Building the Kantorovich potential of four electrons on 7 sites of a square lattice

A finite lattice model has four electrons, at most one per site. The sites are A (1,0), B (0,1), C (1,1), D (2,1), E (0,2), F (2,2), G (3,2):

    A
  B C D
  E   F G

The gate-screened pair energy 200(1/r − 1/√(r² + 16)) is rounded to w = 151, 94, 55, 46, 30, 27, 24 at squared distances r² = 1, 2, 4, 5, 8, 9, 10. The mean occupations are ρ = A 0.5, B 0.35, C 0.5, D 0.7, E 0.3, F 0.7, G 0.95. A plan is a mixture of configurations (lists of occupied sites) with these means, and V is the least mean repulsion of any plan. No quantum state with these occupations has less.

The pair energies are
   B   C   D   E   F   G
A 94 151  94  46  46  30
B    151  55 151  46  24
C        151  94  94  46
D             46 151  94
E                 55  27
F                    151

Given any potential u on the sites, call a configuration's repulsion minus its sum of u its net energy. If c is the lowest of the 35 net energies, averaging gives V ≥ c + Σ u_i ρ_i. Start from the Hartree potential Σ_{j≠i} w_ij ρ_j, rounded: u = A 249, B 261, C 372, D 351, E 219, F 352, G 226. The lowest is ADEF, with c = 438 − 249 − 351 − 219 − 352 = −733, so V ≥ −733 + 1174.35 = 441.35.

If every lowest configuration has at most k electrons in a set S, but ρ(S) > k, raising u on S by δ gains δ(ρ(S) − k), until a fuller configuration ties. Each step scans many sets for an S with a large gain. It lists the configurations that are lowest, then one that ties with them soonest and its present net energy. A site written twice counts double, and is raised by 2δ.
1. S = DFG has ρ = 2.35 but gets 2 from ADEF. BDFG has 3 there, at 521 − 261 − 351 − 352 − 226 = −669, so δ = 64. Now u = (249, 261, 372, 415, 219, 416, 290), c = −861, V ≥ 463.75.
2. S = ACG has ρ = 1.95 but gets 1 from ADEF, BDFG. CDEG has 2 there, at 458 − 372 − 415 − 219 − 290 = −838, so δ = 23. Now u = (272, 261, 395, 415, 219, 416, 313), c = −884, V ≥ 485.6.
3. S = ABC has ρ = 1.35 but gets 1 from ADEF, BDFG, CDEG. ABDF has 2 there, at 486 − 272 − 261 − 415 − 416 = −878, so δ = 6. Now u = (278, 267, 401, 415, 219, 416, 313), c = −890, V ≥ 487.7.
4. S = ADG has ρ = 2.15 but gets 2 from ABDF, ACFG, ADEF, BDFG, CDEG. ADEG has 3 there, at 337 − 278 − 415 − 219 − 313 = −888, so δ = 2. Now u = (280, 267, 401, 417, 219, 416, 315), c = −894, V ≥ 488.
5. S = ACDDFG has ρ = 4.05 but gets 4 from ABDF, ACFG, ADEF, ADEG, BDFG, CDEG. ADFG has 5 there, at 566 − 280 − 417 − 416 − 315 = −862, so δ = 32. Now u = (312, 267, 433, 481, 219, 448, 347), c = −1022, V ≥ 489.6.

The lowest configurations can now be mixed into ρ, and such a plan attains the bound:
probability | configuration | repulsion | sum of u
0.3 | ACFG | 151 + 46 + 30 + 94 + 46 + 151 = 518 | 1540
0.3 | BDFG | 55 + 46 + 24 + 151 + 94 + 151 = 521 | 1543
0.15 | ADEG | 94 + 46 + 30 + 46 + 94 + 27 = 337 | 1359
0.15 | CDEG | 151 + 94 + 46 + 46 + 94 + 27 = 458 | 1480
0.05 | ABDF | 94 + 94 + 46 + 55 + 46 + 151 = 486 | 1508
0.05 | CDFG | 151 + 94 + 46 + 151 + 94 + 151 = 687 | 1709
Hence V = 0.3·518 + 0.3·521 + 0.15·337 + 0.15·458 + 0.05·486 + 0.05·687 = 489.6, which is 97.28 below the mean field, Σ_{i<j} w_ij ρ_i ρ_j ≈ 586.88. Relative to that 97.28, the gap was 50% initially, 27% after step 1, 2.0% after step 3 and 1.6% after step 4.

Other starting points would have given:
trial potential | u, rounded | lowest | V ≥ | gap
zero | 0, 0, 0, 0, 0, 0, 0 | ADEG | 337 | 157%
the Fermi–Amaldi potential, 3/4 of Σ_{j≠i} w_ij ρ_j | 187, 196, 279, 263, 164, 264, 170 | ADEG | 434.2 | 57%
the potential of ρ less the one unit of charge nearest the site (its own first) | 173, 163, 296, 305, 133, 306, 218 | CDEG | 472.25 | 18%